Three Coulomb attractions of strengths 2, 6 and 1 between masses 2, 3 and ∞

In the 3D continuum (ħ = 1), three particles with masses 2, 3 and ∞ have
H = p₁²/4 + p₂²/6 − 2/r₁₂ − 6/r₁₃ − 1/r₂₃.
E is the bottom of the spectrum, with particle 3 fixed.

Final and intermediate bounds are rounded outwards (lower ones down, upper ones up), with their coefficients rounded in the safe direction and the minima after the result to the nearest. Gaps come from the printed bounds.

1. Pairs. If the momentum k is conjugate to a separation r, then ak² − g/r is a hydrogen atom, so at least −g²/(4a). A sum of such terms is at least the sum of their minima. If each particle splits its kinetic energy equally among its pairs, they get a = 5/24, 1/8, 1/12, and E ≥ −(4/(5/24) + 36/(1/8) + 1/(1/12))/4 = −79.8.

2. Better shares. Each of these momenta is conjugate to its pair's separation, and is squared using p₃ as a name for −p₁ − p₂:
k₁₂ = p₁/4 − 3p₂/4, k₁₂² = p₁²/4 + 3p₂²/4 − 3p₃²/16
k₁₃ = 0.9p₁ − p₃/10, k₁₃² = 0.9p₁² − 0.09p₂² + p₃²/10
k₂₃ = 0.9p₂ − p₃/10, k₂₃² = −0.09p₁² + 0.9p₂² + p₃²/10
The kinetic energy is at least 0.165k₁₂² + 0.238k₁₃² + 0.0713k₂₃², term by term:
p₁²: (1/4)·0.165 + 0.9·0.238 − 0.09·0.0713 ≤ 1/4
p₂²: (3/4)·0.165 − 0.09·0.238 + 0.9·0.0713 ≤ 1/6
p₃²: −(3/16)·0.165 + 0.1·0.238 + 0.1·0.0713 ≤ 0
So E ≥ −(4/0.165 + 36/0.238 + 1/0.0713)/4 ≥ −47.39.

3. Local energy. The positive ψ = exp(−2.4r₁₂ − 12r₁₃ − 3r₂₃) cancels every 1/r, and by Barta's inequality E is at least the least value of
Hψ/ψ = −2.4 − 36 − 3/2 − 14.4·cos θ₁ − 2.4·cos θ₂,
where θᵢ is the triangle's angle at i. The cosine terms are largest on a line with particle 3 in the middle, where they give 14.4 + 2.4 = 16.8. So E ≥ −56.7.

4. A trial state. Any state's mean energy bounds E from above. Put r₁₂ = x + y, r₁₃ = x + z, r₂₃ = y + z, with volume r₁₂r₁₃r₂₃ dx dy dz. For the weight exp(−αx − βy − γz), let Π = αβγ. In units of 1/Π³, the overlap (the integral of 1) is 2(α + β + γ)(αβ + αγ + βγ) − 4Π, and the integral of 1/r₁₂ is 2α²β² + (α + β + γ)Π. By parts, ψ = e^(−F) has ⟨p²⟩ = ⟨∇²F⟩/2. Take ψ = exp(−r₁₂/2 − 9r₁₃/2 − 2r₂₃).
ψ² has (α, β, γ) = (10, 5, 13), Π = 650 and overlap 2·28·245 − 4·650 = 11120. 1/r₁₂ gives 2·50² + 18200 = 23200, 1/r₁₃ gives 2·130² + 18200 = 52000 and 1/r₂₃ gives 2·65² + 18200 = 26650.
Then p₁² gives (1/2)·23200 + (9/2)·52000 = 245600 and p₂² gives (1/2)·23200 + 2·26650 = 64900. The kinetic energy is (1/4)·245600 + (1/6)·64900 = 216650/3 and the net attraction is 2·23200 + 6·52000 + 26650 = 385050.
Multiplying the exponents by λ gives ⟨H⟩ ≤ 6.4944λ² − 34.626λ. At λ ≈ 2.666, E ≤ −34.626²/(4·6.4944) ≤ −46.15.

Result: −47.39 ≤ E ≤ −46.15. Relative to the trial state's total binding, 46.15, the gaps are 72.9% (equal shares), 2.7% (tuned shares) and 22.9% (local energy). A large basis gives −46.34 (uncertified), 1.05 above the lower bound and 0.19 below the upper.

In the trial state at λ = 2.666, ⟨p₁²⟩ ≈ 156.98, ⟨p₂²⟩ ≈ 41.482 and ⟨p₃²⟩ ≈ 183.63. The pair terms of step 2 then average:
12: 0.165·35.926 − 2·5.5622 ≈ −5.20, against the minimum −6.06
13: 0.238·155.91 − 6·12.467 ≈ −37.70, against the minimum −37.82
23: 0.0713·41.569 − 6.3893 ≈ −3.43, against the minimum −3.51

Second case. Three particles with masses 2, 3 and ∞ have
H = p₁²/4 + p₂²/6 − 3/r₁₂ − 1/r₁₃ − 2/r₂₃.

1. Pairs. If each particle splits its kinetic energy equally among its pairs, they get a = 5/24, 1/8, 1/12, and E ≥ −(9/(5/24) + 1/(1/8) + 4/(1/12))/4 = −24.8.

2. Better shares. Each of these momenta is conjugate to its pair's separation, and is squared using p₃ as a name for −p₁ − p₂:
k₁₂ = 0.7p₁ − 0.3p₂, k₁₂² = 0.7p₁² + 0.3p₂² − 0.21p₃²
k₁₃ = 0.8p₁ − p₃/5, k₁₃² = 0.8p₁² − 0.16p₂² + p₃²/5
k₂₃ = 2p₂/3 − p₃/3, k₂₃² = −2p₁²/9 + 2p₂²/3 + p₃²/3
The kinetic energy is at least 0.3k₁₂² + 0.0877k₁₃² + 0.136k₂₃², term by term:
p₁²: 0.7·0.3 + 0.8·0.0877 − (2/9)·0.136 ≤ 1/4
p₂²: 0.3·0.3 − 0.16·0.0877 + (2/3)·0.136 ≤ 1/6
p₃²: −0.21·0.3 + 0.2·0.0877 + (1/3)·0.136 ≤ 0
So E ≥ −(9/0.3 + 1/0.0877 + 4/0.136)/4 ≥ −17.71.

3. Local energy. The positive ψ = exp(−3.6r₁₂ − 2r₁₃ − 6r₂₃) cancels every 1/r, and by Barta's inequality E is at least the least value of
Hψ/ψ = −5.4 − 1 − 6 − 3.6·cos θ₁ − 7.2·cos θ₂,
where θᵢ is the triangle's angle at i. The cosine terms are largest on a line with particle 3 in the middle, where they give 7.2 + 3.6 = 10.8. So E ≥ −23.2.

4. A trial state. Take ψ = exp(−3r₁₂/2 − 2r₁₃ − 7r₂₃/2).
ψ² has (α, β, γ) = (7, 10, 11), Π = 770 and overlap 2·28·257 − 4·770 = 11312. 1/r₁₂ gives 2·70² + 21560 = 31360, 1/r₁₃ gives 2·77² + 21560 = 33418 and 1/r₂₃ gives 2·110² + 21560 = 45760.
Then p₁² gives (3/2)·31360 + 2·33418 = 113876 and p₂² gives (3/2)·31360 + (7/2)·45760 = 207200. The kinetic energy is (1/4)·113876 + (1/6)·207200 = 189007/3 and the net attraction is 3·31360 + 33418 + 2·45760 = 219018.
Multiplying the exponents by λ gives ⟨H⟩ ≤ 5.5696λ² − 19.361λ. At λ ≈ 1.738, E ≤ −19.361²/(4·5.5696) ≤ −16.82.

Result: −17.71 ≤ E ≤ −16.82. Relative to the trial state's total binding, 16.82, the gaps are 47.4% (equal shares), 5.3% (tuned shares) and 37.9% (local energy). A large basis gives −16.99 (uncertified).

Since ⟨k²⟩ ≥ ⟨1/r⟩², step 2 also shows that the true ground state has Σ a(⟨1/r⟩ − g/(2a))² ≤ 17.71 − 16.82 = 0.89. Hence
⟨1/r₁₂⟩ lies within √(0.89/0.3) of 3/(2·0.3), so between 3.27 and 6.73; the trial state has 4.82.
⟨1/r₁₃⟩ lies within √(0.89/0.0877) of 1/(2·0.0877), so between 2.51 and 8.89; the trial state has 5.13.
⟨1/r₂₃⟩ lies within √(0.89/0.136) of 2/(2·0.136), so between 4.79 and 9.92; the trial state has 7.03.

Third case. Three particles with masses 2, 3 and ∞ have
H = p₁²/4 + p₂²/6 − 3/r₁₂ − 1/r₁₃ − 4/r₂₃.

1. Pairs. If each particle splits its kinetic energy equally among its pairs, they get a = 5/24, 1/8, 1/12, and E ≥ −(9/(5/24) + 1/(1/8) + 16/(1/12))/4 = −60.8.

2. Better shares. Each of these momenta is conjugate to its pair's separation, and is squared using p₃ as a name for −p₁ − p₂:
k₁₂ = 5p₁/6 − p₂/6, k₁₂² = 5p₁²/6 + p₂²/6 − 5p₃²/36
k₁₃ = 0.95p₁ − p₃/20, k₁₃² = 0.95p₁² − 0.0475p₂² + p₃²/20
k₂₃ = 0.81p₂ − 0.19p₃, k₂₃² = −0.1539p₁² + 0.81p₂² + 0.19p₃²
The kinetic energy is at least 0.245k₁₂² + 0.074k₁₃² + 0.159k₂₃², term by term:
p₁²: (5/6)·0.245 + 0.95·0.074 − 0.1539·0.159 ≤ 1/4
p₂²: (1/6)·0.245 − 0.0475·0.074 + 0.81·0.159 ≤ 1/6
p₃²: −(5/36)·0.245 + 0.05·0.074 + 0.19·0.159 ≤ 0
So E ≥ −(9/0.245 + 1/0.074 + 16/0.159)/4 ≥ −37.72.

3. Local energy. The positive ψ = exp(−3.6r₁₂ − 2r₁₃ − 12r₂₃) cancels every 1/r, and by Barta's inequality E is at least the least value of
Hψ/ψ = −5.4 − 1 − 24 − 3.6·cos θ₁ − 14.4·cos θ₂,
where θᵢ is the triangle's angle at i. The cosine terms are largest on a line with particle 3 in the middle, where they give 14.4 + 3.6 = 18. So E ≥ −48.4.

4. A trial state. Take ψ = exp(−r₁₂ − 2r₁₃ − 11r₂₃/2).
ψ² has (α, β, γ) = (6, 13, 15), Π = 1170 and overlap 2·34·363 − 4·1170 = 20004. 1/r₁₂ gives 2·78² + 39780 = 51948, 1/r₁₃ gives 2·90² + 39780 = 55980 and 1/r₂₃ gives 2·195² + 39780 = 115830.
Then p₁² gives 51948 + 2·55980 = 163908 and p₂² gives 51948 + (11/2)·115830 = 689013. The kinetic energy is (1/4)·163908 + (1/6)·689013 = 311625/2 and the net attraction is 3·51948 + 55980 + 4·115830 = 675144.
Multiplying the exponents by λ gives ⟨H⟩ ≤ 7.7891λ² − 33.750λ. At λ ≈ 2.166, E ≤ −33.750²/(4·7.7891) ≤ −36.55.

Result: −37.72 ≤ E ≤ −36.55. Relative to the trial state's total binding, 36.55, the gaps are 66.3% (equal shares), 3.2% (tuned shares) and 32.4% (local energy). A large basis gives −36.79 (uncertified).

Since ⟨k²⟩ ≥ ⟨1/r⟩², step 2 also shows that the true ground state has Σ a(⟨1/r⟩ − g/(2a))² ≤ 37.72 − 36.55 = 1.17. Hence
⟨1/r₁₂⟩ lies within √(1.17/0.245) of 3/(2·0.245), so between 3.93 and 8.31; the trial state has 5.62.
⟨1/r₁₃⟩ lies within √(1.17/0.074) of 1/(2·0.074), so between 2.78 and 10.74; the trial state has 6.06.
⟨1/r₂₃⟩ lies within √(1.17/0.159) of 4/(2·0.159), so between 9.8 and 15.3; the trial state has 12.5.